# Superexchange as a rigorous lower bound: the out-of-plane π electrons of the radical C=C=[N]

The radical C₂H₂N (SMILES C=C=[N], with its heavy atoms numbered from the left). Bond lengths in Å: C2–N 1.16. We keep 3 electrons in 3 atom-centred combinations of ROHF/cc-pVDZ orbitals of the doublet, and freeze the other 18. They are 1 = p(C1), 2 = p(C2), 3 = p(N). Only the Coulomb integrals (pp|qq) are kept, and the mean field of the others is included in h.

H = Σ h_pq E_pq + ½ Σ (pq|rs) (E_pq E_rs − δ_qr E_ps), where E_pq = a†_p↑ a_q↑ + a†_p↓ a_q↓. It is defined by these rounded integrals, in units of 10 millihartree, with h_pq = h_qp and (pq|rs) = (qp|rs) = (rs|pq). Any others are zero.
h11 = −94, h22 = −110, h33 = −108, h12 = −15, h13 = 5, h23 = −20
(11|11) = 58, (11|22) = 33, (11|33) = 20, (22|22) = 65, (22|33) = 39, (33|33) = 74

Proved bounds are rounded outwards, and the gaps between them come from the printed numbers. Means, estimates and other approximate numbers below are rounded one at a time, so a list of them can miss its exact total in the last digit, and one that shows as zero may just be small. The bounds and gains that are used to compare choices come from unrounded coefficients, so a proof with rounded ones can differ from them. Choices that are combined are tuned again together, so their gains do not simply add.

The aim is to bound the lowest energy E of 3 electrons from below, starting from the limit of weak hopping. Write n_p = E_pp, T_pq = E_pq + E_qp and S_p for the spin in orbital p, with numbers in place of subscripts, as in T12.

## Charges, spins and hops

H = D − 15 T12 + 5 T13 − 20 T23,
where D depends only on the occupations. It is Σ h_pp n_p, plus (pp|pp) for each doubly occupied orbital, plus (pp|qq) n_p n_q for each p < q.

Writing the occupations of orbitals 1 to 3 in a row, D is lowest for 111, where it is −220. If the hops t T_pq between two singly occupied orbitals lead to occupations that are higher by Δ and Δ′, second-order perturbation theory lowers their singlet by J ≈ 2t²/Δ + 2t²/Δ′. That is Anderson's superexchange, which is an estimate and not a bound.

| hop | t | rise in D | estimated J |
| --- | --- | --- | --- |
| T12 | −15 | 22 (to 201), 35 (to 021) | 33.31 |
| T13 | 5 | 46 (to 210), 46 (to 012) | 2.17 |
| T23 | −20 | 37 (to 120), 24 (to 102) | 54.95 |

## A trial state

H is small enough to diagonalize numerically, so we use the ground state to choose the total spin and up to six ways to pair the spins. Start from a spin state Φ with the occupations 111, creating the electrons in the order of their orbitals. A bracket [pq] means that the spins of p and q are ↑↓ − ↓↑, and any other lone spin is up. Then mix in the hops, with amplitudes that are tuned between 0 and twice the estimate −t/Δ, and rounded:
Φ = 2[23] − [12]
X = 0.4 E12 + 0.37 E21 − 0.22 E31 + 0.51 E23 + 0.62 E32
ψ = (1 + X + X²/2) Φ
Summing exactly over its determinants gives, for the main couplings and hops,
⟨S1·S2⟩ ≈ −0.19, ⟨S2·S3⟩ ≈ −0.42
⟨T12⟩ ≈ 0.89, ⟨T23⟩ ≈ 1.58
The hops contribute −45.09 to its energy and the rest of H −208.81, both rounded up, so E ≤ −253.90.

## Completing the square on each hop

When orbitals p and q hold two electrons, T_pq connects only their singlet |s⟩ to |20⟩ and |02⟩, each with the amplitude √2. For any α, α′ > 0 take the vectors x = α|20⟩ + √2 t|s⟩ and y = α′|02⟩ + √2 t|s⟩. The nonnegative operator xx†/α + yy†/α′ is then that part of t T_pq, plus α|20⟩⟨20| + α′|02⟩⟨02| + J|s⟩⟨s|. When they hold one or three electrons, T_pq has the eigenvalues ±1, so t T_pq + |t| ≥ 0. Altogether,
t T_pq ≥ −F(n_p, n_q) − J |s⟩⟨s|, with J = 2t²/α + 2t²/α′,
where F(2, 0) = α, F(0, 2) = α′, F = |t| when n_p + n_q is odd, and F = 0 otherwise. On singly occupied orbitals |s⟩⟨s| = ¼ − S_p·S_q.

A larger α gives a smaller J, but it is taken from the energy of the ionic occupations, which mustn't sink below the rest. So α can be about Δ, less |t| for each other hop that the transfer leaves with an odd number of electrons, plus the spin energy that the transfer destroys. Occupations with two transfers limit the sum of two α, and at a fixed sum, Σ t²/α is least with each α in proportion to |t|. These values were tuned numerically, and each J is rounded up. To allow for rounding, the tuning for a proof keeps 1.5 millihartree to spare on all the occupations but those of Φ.

| hop | Σ of the sizes of the other hops at its ends | α | α′ | J |
| --- | --- | --- | --- | --- |
| T12 | 25 | 37 | 50 | 21.17 |
| T13 | 35 | 51 | 51 | 1.97 |
| T23 | 20 | 57 | 44 | 32.22 |

Now H is at least D − Σ F plus spin terms. These are −J/4 for each hop whose orbitals are both singly occupied, and the Heisenberg model
21.17 S1·S2 + 1.97 S1·S3 + 32.22 S2·S3

## Bounding the spins

Each S_p·S_q lies between −¾ and ¼, which gives about −41.52. But a spin can't satisfy all its couplings at once, so split the model into clusters and bound each whole. Three spins with the couplings a, b and c have their lowest doublet at −(a + b + c)/4 − ½ √(a² + b² + c² − ab − bc − ca), because adding (a + b + c)/4 leaves an operator whose square is constant on doublets.

- 21.17 S1·S2 + 1.97 S1·S3 + 32.22 S2·S3 has a, b, c = 21.17, 1.97, 32.22, so the lowest doublet is near −27.10 and the state with all spins up near 13.84. It is at least −27.1.

With −J/4 for each hop between lone spins, summed and rounded down, the spin terms in 111 are at least −27.1 − 13.84 = −40.94.

## Checking the occupations

An empty or doubly occupied orbital has no spin, so it drops out of its clusters, and what is left of each is bounded in the same way, rounding down. What remains is a classical problem: to find the lowest total among the 7 ways to occupy the orbitals. The closest contenders are these.

| occupations | D − D(111) | Σ F | spin terms, at least | total |
| --- | --- | --- | --- | --- |
| 111 | 0 | 0 | −40.94 | −40.94 |
| 201 | 22 | 62 | 0 | −40 |
| 102 | 24 | 64 | 0 | −40 |
| 021 | 35 | 75 | 0 | −40 |
| 120 | 37 | 77 | 0 | −40 |
| 210 and one more with the same numbers | 46 | 86 | 0 | −40 |

Hence E ≥ −220 − 40.94 = −260.94.

The lower bound is at most 7.04 below the upper bound. Evaluating each nonnegative part in ψ shows where that slack lies.

| part | slack |
| --- | --- |
| the squares for T12 | 2.05 |
| the squares for T13 | 3.46 |
| the squares for T23 | 1.16 |
| the bounds on the spin terms | 0.02 |
| occupations whose total isn't the lowest | 0.34 |
| rounding of the total and of the rows above | 0.01 |

## Result

So −260.94 ≤ E ≤ −253.90 is proved for this Hamiltonian. The window is 7.04 wide (about 70 millihartree). Diagonalizing in floating point gives E ≈ −254.13, which isn't part of the proof.

# The same method for the out-of-plane π electrons of the radical C=C=[N] with its C2–N bond stretched to 1.30 Å

The radical C₂H₂N (SMILES C=C=[N], with its heavy atoms numbered from the left), with its C2–N bond stretched from 1.16 to 1.30 Å. Bond lengths in Å: C1–C2 1.35. We keep 3 electrons in 3 atom-centred combinations of ROHF/cc-pVDZ orbitals of the doublet, and freeze the other 18. They are 1 = p(C1), 2 = p(C2), 3 = p(N). Only the Coulomb integrals (pp|qq) are kept, and the mean field of the others is included in h.

H = Σ h_pq E_pq + ½ Σ (pq|rs) (E_pq E_rs − δ_qr E_ps), where E_pq = a†_p↑ a_q↑ + a†_p↓ a_q↓. It is defined by these rounded integrals, in units of 10 millihartree, with h_pq = h_qp and (pq|rs) = (qp|rs) = (rs|pq). Any others are zero.
h11 = −94, h22 = −109, h33 = −104, h12 = −15, h13 = 4, h23 = −16
(11|11) = 58, (11|22) = 33, (11|33) = 19, (22|22) = 63, (22|33) = 36, (33|33) = 71

The aim is to bound the lowest energy E of 3 electrons from below, starting from the limit of weak hopping.

## Charges, spins and hops

H = D − 15 T12 + 4 T13 − 16 T23,
where D depends only on the occupations. It is Σ h_pp n_p, plus (pp|pp) for each doubly occupied orbital, plus (pp|qq) n_p n_q for each p < q.

Writing the occupations of orbitals 1 to 3 in a row, D is lowest for 111, where it is −219.

| hop | t | rise in D | estimated J |
| --- | --- | --- | --- |
| T12 | −15 | 23 (to 201), 32 (to 021) | 33.63 |
| T13 | 4 | 46 (to 210), 45 (to 012) | 1.41 |
| T23 | −16 | 36 (to 120), 26 (to 102) | 33.91 |

## A trial state

H is small enough to diagonalize numerically, so we use the ground state to choose the total spin and up to six ways to pair the spins. Start from a spin state Φ with the occupations 111, creating the electrons in the order of their orbitals. A bracket [pq] means that the spins of p and q are ↑↓ − ↓↑, and any other lone spin is up. Then mix in the hops, with amplitudes that are tuned between 0 and twice the estimate −t/Δ, and rounded:
Φ = −[23] + [12]
X = 0.46 E12 + 0.42 E21 − 0.18 E31 + 0.46 E23 + 0.53 E32
ψ = (1 + X + X²/2) Φ
Summing exactly over its determinants gives, for the main couplings and hops,
⟨S1·S2⟩ ≈ −0.31, ⟨S2·S3⟩ ≈ −0.34
⟨T12⟩ ≈ 1.22, ⟨T23⟩ ≈ 1.28
The hops contribute −38.80 to its energy and the rest of H −208.35, both rounded up, so E ≤ −247.15.

## Completing the square on each hop

These values were tuned numerically, and each J is rounded up.

| hop | Σ of the sizes of the other hops at its ends | α | α′ | J |
| --- | --- | --- | --- | --- |
| T12 | 20 | 36 | 45 | 22.5 |
| T13 | 31 | 13 | 14 | 4.75 |
| T23 | 19 | 50 | 40 | 23.04 |

Now H is at least D − Σ F plus spin terms. These are −J/4 for each hop whose orbitals are both singly occupied, and the Heisenberg model
22.5 S1·S2 + 4.75 S1·S3 + 23.04 S2·S3

## Bounding the spins

Each S_p·S_q lies between −¾ and ¼, which gives about −37.72. But a spin can't satisfy all its couplings at once, so split the model into clusters and bound each whole.

- 22.5 S1·S2 + 4.75 S1·S3 + 23.04 S2·S3 has a, b, c = 22.5, 4.75, 23.04, so the lowest doublet is near −21.59 and the state with all spins up near 12.57. It is at least −21.59.

With −J/4 for each hop between lone spins, summed and rounded down, the spin terms in 111 are at least −21.59 − 12.58 = −34.17.

## Checking the occupations

What remains is a classical problem: to find the lowest total among the 7 ways to occupy the orbitals. The closest contenders are these.

| occupations | D − D(111) | Σ F | spin terms, at least | total |
| --- | --- | --- | --- | --- |
| 111 | 0 | 0 | −34.17 | −34.17 |
| 201 | 23 | 56 | 0 | −33 |
| 102 | 26 | 59 | 0 | −33 |
| 021 | 32 | 65 | 0 | −33 |
| 120 | 36 | 69 | 0 | −33 |

The other 2 have totals of at least 0. Hence E ≥ −219 − 34.17 = −253.17.

The lower bound is at most 6.02 below the upper bound.

| part | slack |
| --- | --- |
| the squares for T12 | 1.44 |
| the squares for T13 | 1.74 |
| the squares for T23 | 1.27 |
| the bounds on the spin terms | 0.01 |
| occupations whose total isn't the lowest | 1.55 |
| rounding of the total and of the rows above | 0.01 |

## Result

So −253.17 ≤ E ≤ −247.15 is proved for this Hamiltonian. The window is 6.02 wide (about 60 millihartree). Diagonalizing in floating point gives E ≈ −247.28, which isn't part of the proof.

# The same method for the out-of-plane π electrons of the radical C=C=[N] with its C2–N bond stretched to 2.05 Å

The radical C₂H₂N (SMILES C=C=[N], with its heavy atoms numbered from the left), with its C2–N bond stretched from 1.16 to 2.05 Å. Bond lengths in Å: C1–C2 1.35. We keep 3 electrons in 3 atom-centred combinations of ROHF/cc-pVDZ orbitals of the doublet, and freeze the other 18. They are 1 = p(C1), 2 = p(C2), 3 = p(N). Only the Coulomb integrals (pp|qq) are kept, and the mean field of the others is included in h.

H = Σ h_pq E_pq + ½ Σ (pq|rs) (E_pq E_rs − δ_qr E_ps), where E_pq = a†_p↑ a_q↑ + a†_p↓ a_q↓. It is defined by these rounded integrals, in units of 10 millihartree, with h_pq = h_qp and (pq|rs) = (qp|rs) = (rs|pq). Any others are zero.
h11 = −91, h22 = −99, h33 = −87, h12 = −15, h13 = 1, h23 = −4
(11|11) = 60, (11|22) = 33, (11|33) = 15, (22|22) = 62, (22|33) = 24, (33|33) = 70

The aim is to bound the lowest energy E of 3 electrons from below, starting from the limit of weak hopping.

## Charges, spins and hops

H = D − 15 T12 + T13 − 4 T23,
where D depends only on the occupations. It is Σ h_pp n_p, plus (pp|pp) for each doubly occupied orbital, plus (pp|qq) n_p n_q for each p < q.

Writing the occupations of orbitals 1 to 3 in a row, D is lowest for 111, where it is −205.

| hop | t | rise in D | estimated J |
| --- | --- | --- | --- |
| T12 | −15 | 26 (to 201), 30 (to 021) | 32.31 |
| T13 | 1 | 50 (to 210), 50 (to 012) | 0.08 |
| T23 | −4 | 44 (to 120), 40 (to 102) | 1.53 |

## A trial state

H is small enough to diagonalize numerically, so we use the ground state to choose the total spin and up to six ways to pair the spins. Start from a spin state Φ with the occupations 111, creating the electrons in the order of their orbitals. A bracket [pq] means that the spins of p and q are ↑↓ − ↓↑, and any other lone spin is up. Then mix in the hops, with amplitudes that are tuned between 0 and twice the estimate −t/Δ, and rounded:
Φ = [12]
X = 0.47 E12 + 0.43 E21 − 0.01 E13 − 0.03 E31 + 0.12 E23 + 0.11 E32
ψ = (1 + X + X²/2) Φ
Summing exactly over its determinants gives, for the main couplings and hops,
⟨S1·S2⟩ ≈ −0.53
⟨T12⟩ ≈ 1.81, ⟨T23⟩ ≈ 0.15
The hops contribute −27.75 to its energy and the rest of H −196.71, both rounded up, so E ≤ −224.46.

## Completing the square on each hop

These values were tuned numerically, and each J is rounded up.

| hop | Σ of the sizes of the other hops at its ends | α | α′ | J |
| --- | --- | --- | --- | --- |
| T12 | 5 | 41 | 45 | 20.98 |
| T13 | 19 | 51 | 51 | 0.08 |
| T23 | 16 | 48 | 44 | 1.4 |

Now H is at least D − Σ F plus spin terms. These are −J/4 for each hop whose orbitals are both singly occupied, and the Heisenberg model
20.98 S1·S2 + 0.08 S1·S3 + 1.4 S2·S3

## Bounding the spins

Each S_p·S_q lies between −¾ and ¼, which gives about −16.85. But a spin can't satisfy all its couplings at once, so split the model into clusters and bound each whole.

- 20.98 S1·S2 + 0.08 S1·S3 + 1.4 S2·S3 has a, b, c = 20.98, 0.08, 1.4, so the lowest doublet is near −15.75 and the state with all spins up near 5.62. It is at least −15.76.

With −J/4 for each hop between lone spins, summed and rounded down, the spin terms in 111 are at least −15.76 − 5.62 = −21.38.

## Checking the occupations

What remains is a classical problem: to find the lowest total among the 7 ways to occupy the orbitals. The closest contenders are these.

| occupations | D − D(111) | Σ F | spin terms, at least | total |
| --- | --- | --- | --- | --- |
| 111 | 0 | 0 | −21.38 | −21.38 |
| 201 | 26 | 46 | 0 | −20 |
| 021 | 30 | 50 | 0 | −20 |
| 102 | 40 | 60 | 0 | −20 |
| 120 | 44 | 64 | 0 | −20 |
| 210 and one more with the same numbers | 50 | 70 | 0 | −20 |

Hence E ≥ −205 − 21.38 = −226.38.

The lower bound is at most 1.92 below the upper bound.

| part | slack |
| --- | --- |
| the squares for T12 | 0.13 |
| the squares for T13 | 0.37 |
| the squares for T23 | 1.00 |
| the bounds on the spin terms | 0.02 |
| occupations whose total isn't the lowest | 0.41 |
| rounding of the total and of the rows above | −0.01 |

## Result

So −226.38 ≤ E ≤ −224.46 is proved for this Hamiltonian. The window is 1.92 wide (about 19 millihartree). Diagonalizing in floating point gives E ≈ −224.48, which isn't part of the proof.

# The same method for 6 electrons in 5 orbitals of the triplet [CH2]C[O] with its C1–H5 bond stretched to 1.80 Å

The triplet C₂H₄O (SMILES [CH2]C[O], with its heavy atoms numbered from the left), with its C1–H5 bond stretched from 1.07 to 1.80 Å. We keep 6 electrons in 5 atom-centred combinations of ROHF/cc-pVDZ orbitals of the triplet, and freeze the other 18. They are 1 = sp(C1→H5), 2 = s(H5), 3 = p(O), 4 = p′(O), 5 = p(C1). Only the Coulomb integrals (pp|qq) and the larger exchange integrals (pq|pq) are kept, and the mean field of the others is included in h.

H = Σ h_pq E_pq + ½ Σ (pq|rs) (E_pq E_rs − δ_qr E_ps), where E_pq = a†_p↑ a_q↑ + a†_p↓ a_q↓. It is defined by these rounded integrals, in units of 5 millihartree, with h_pq = h_qp and (pq|rs) = (qp|rs) = (rs|pq). Any others are zero.
h11 = −388, h22 = −309, h33 = −514, h44 = −502, h55 = −371, h12 = −30, h13 = 3, h14 = 3, h15 = 5, h23 = −1, h24 = −1, h35 = −6
(11|11) = 135, (11|22) = 69, (11|33) = 42, (11|44) = 42, (11|55) = 105, (22|22) = 132, (22|33) = 31, (22|44) = 31, (22|55) = 53, (33|33) = 155, (33|44) = 137, (33|55) = 45, (44|44) = 150, (44|55) = 45, (55|55) = 112
(15|15) = 8, (34|34) = 7

The aim is to bound the lowest energy E of 6 electrons from below, starting from the limit of weak hopping.

## Charges, spins and hops

An exchange integral K = (pq|pq) contributes −2K S_p·S_q − ½ K n_p n_q, and also moves a pair between the occupations (n_p, n_q) = (2, 0) and (0, 2) with the amplitude K. Adding K to the energy of each of those two makes that pair hopping a square. Dropping these squares leaves
H ≥ D − 30 T12 + 3 T13 + 3 T14 + 5 T15 − T23 − T24 − 6 T35 − 16 S1·S5 − 14 S3·S4,
where D depends only on the occupations. It is Σ h_pp n_p, plus (pp|pp) for each doubly occupied orbital, plus ((pp|qq) − ½ K) n_p n_q for each p < q, less K where they hold (2, 0) or (0, 2).

Writing the occupations of orbitals 1 to 5 in a row, D is lowest for 11211, where it is −1599.

| hop | t | rise in D | estimated J |
| --- | --- | --- | --- |
| T12 | −30 | 68 (to 20211), 61 (to 02211) | 55.98 |
| T13 | 3 | 108.5 (to 21111) | none |
| T14 | 3 | 111 (to 21201), 83 (to 01221) | 0.38 |
| T15 | 5 | 16 (to 21210), 13 (to 01212) | 6.97 |
| T23 | −1 | 114.5 (to 12111) | none |
| T24 | −1 | 117 (to 12201), 96 (to 10221) | 0.04 |
| T35 | −6 | 92.5 (to 11112) | none |

## A trial state

H is small enough to diagonalize numerically, so we use the ground state to choose the total spin and up to six ways to pair the spins. Start from a spin state Φ with the occupations 11211, creating the electrons in the order of their orbitals. A bracket [pq] means that the spins of p and q are ↑↓ − ↓↑, and any other lone spin is up. Then mix in the hops, with amplitudes that are tuned between 0 and twice the estimate −t/Δ, and rounded:
Φ = 5[12] − [15]
X = 0.37 E12 + 0.4 E21 − 0.03 E13 − 0.03 E14 − 0.03 E41 − 0.13 E15 − 0.14 E51 + 0.01 E23 + 0.01 E24 + 0.08 E53
ψ = (1 + X + X²/2) Φ
Summing exactly over its determinants gives, for the main couplings and hops,
⟨S1·S2⟩ ≈ −0.54, ⟨S1·S5⟩ ≈ 0.08
⟨T12⟩ ≈ 1.72
The hops contribute −53.449 to its energy and the rest of H −1583.131, both rounded up, so E ≤ −1636.58.

## Completing the square on each hop

These values were tuned numerically, and each J is rounded up.

| hop | Σ of the sizes of the other hops at its ends | α | α′ | J |
| --- | --- | --- | --- | --- |
| T12 | 13 | 99 | 87 | 38.88 |
| T13 | 45 | 99 | 8.2 | 2.38 |
| T14 | 39 | 118 | 3.7 | 5.02 |
| T15 | 42 | 8.1 | 10 | 11.18 |
| T23 | 40 | 11 | 3.4 | 0.78 |
| T24 | 34 | 50 | 3.3 | 0.65 |
| T35 | 9 | 20 | 62 | 4.77 |

A hop that has an odd number of electrons in 11211 itself would lose a whole |t| there. But its two values of F need only have a product of at least t², so move most of the cost to the other side:
T13: F(2, 1) = 7.5 and F(1, 2) = 1.2
T23: F(2, 1) = 9.8 and F(1, 2) = 0.11
T35: F(1, 2) = 16 and F(2, 1) = 2.25

Now H is at least D − Σ F plus spin terms. These are −J/4 for each hop whose orbitals are both singly occupied, and the Heisenberg model
38.88 S1·S2 + 2.38 S1·S3 + 5.02 S1·S4 − 4.82 S1·S5 + 0.78 S2·S3 + 0.65 S2·S4 − 14 S3·S4 + 4.77 S3·S5

## Bounding the spins

In 11211 only orbitals 1, 2, 4 and 5 have spins, so concentrate on the couplings among those, and bound each of the others by itself. Each S_p·S_q lies between −¾ and ¼, which gives about −34.62. But a spin can't satisfy all its couplings at once, so split the model into clusters and bound each whole. The formula for three spins also gives the lowest singlet of four spins, with a, b, c = J12 + J34, J13 + J24, J14 + J23 in terms of their couplings. Every level of four spins that isn't a singlet appears among the four states with one spin down.

- 38.88 S1·S2 + 5.02 S1·S4 − 4.82 S1·S5 + 0.65 S2·S4 has a, b, c = 38.88, 5.02, −4.17, so the lowest singlet is near −29.57, the lowest state with one spin down near −29.30 and the state with all spins up near 9.93. It is at least −29.57.

With −J/4 for each hop between lone spins, summed and rounded down, the spin terms in 11211 are at least −29.57 − 13.94 = −43.51.

## Checking the occupations

What remains is a classical problem: to find the lowest total among the 45 ways to occupy the orbitals. The closest contenders are these.

| occupations | D − D(11211) | Σ F | spin terms, at least | total |
| --- | --- | --- | --- | --- |
| 11211 | 0 | 3.56 | −43.51 | −47.07 |
| 11121 | 7 | 4 | −49.73 | −46.73 |
| 21210 | 16 | 61.21 | −0.66 | −45.87 |
| 01122 | 20 | 63.7 | −0.79 | −44.49 |
| 02211 | 61 | 106.45 | 0 | −45.45 |
| 02121 | 68 | 108.5 | −4.78 | −45.28 |
| 20211 | 68 | 113.65 | 0 | −45.65 |
| 20121 | 75 | 115.8 | −4.78 | −45.58 |
| 21201 | 111 | 156.36 | 0 | −45.36 |
| 20022 | 219 | 263.3 | 0 | −44.3 |

The other 35 have totals of at least −44.2. Hence E ≥ −1599 − 47.07 = −1646.07.

The lower bound is at most 9.49 below the upper bound.

| part | slack |
| --- | --- |
| the squares for T12 | 0.25 |
| the squares for the weaker hops | 7.56 |
| the squares for pair hopping | 0.07 |
| the bounds on the spin terms | 0.64 |
| occupations whose total isn't the lowest | 0.97 |

## Letting α depend on the other orbitals

A transfer can cost much less once other electrons have moved, and a single α has to respect the cheapest case. The least rise in D for each of the main hops between lone spins, first from 11211 and then from any occupations with one electron at each of its ends, is: T12, 61 and 16; T14, 83 and −209; T15, 13 and −6; T24, 96 and −151.

The other orbitals' occupations commute with T_pq, so its squares may depend on them. When they differ from those in 11211, use other values β and β′ in place of α and α′. The singlet then costs 2t²/β + 2t²/β′, and any excess over J, rounded up, becomes F(1, 1).

With everything optimized again and nothing rounded, the bound would be about −1645.24 without any β. From there, using β for one hop would gain (computed, not proved): T12, 0.03; T14, 0.23; T15, 0.30; T24, 0.02. Doing it for all of these would gain 0.45. That is too little of the gap of 9.49 to be worth a second proof.

## Result

So −1646.07 ≤ E ≤ −1636.58 is proved for this Hamiltonian. The window is 9.49 wide (about 47 millihartree). Diagonalizing in floating point gives E ≈ −1636.62, which isn't part of the proof.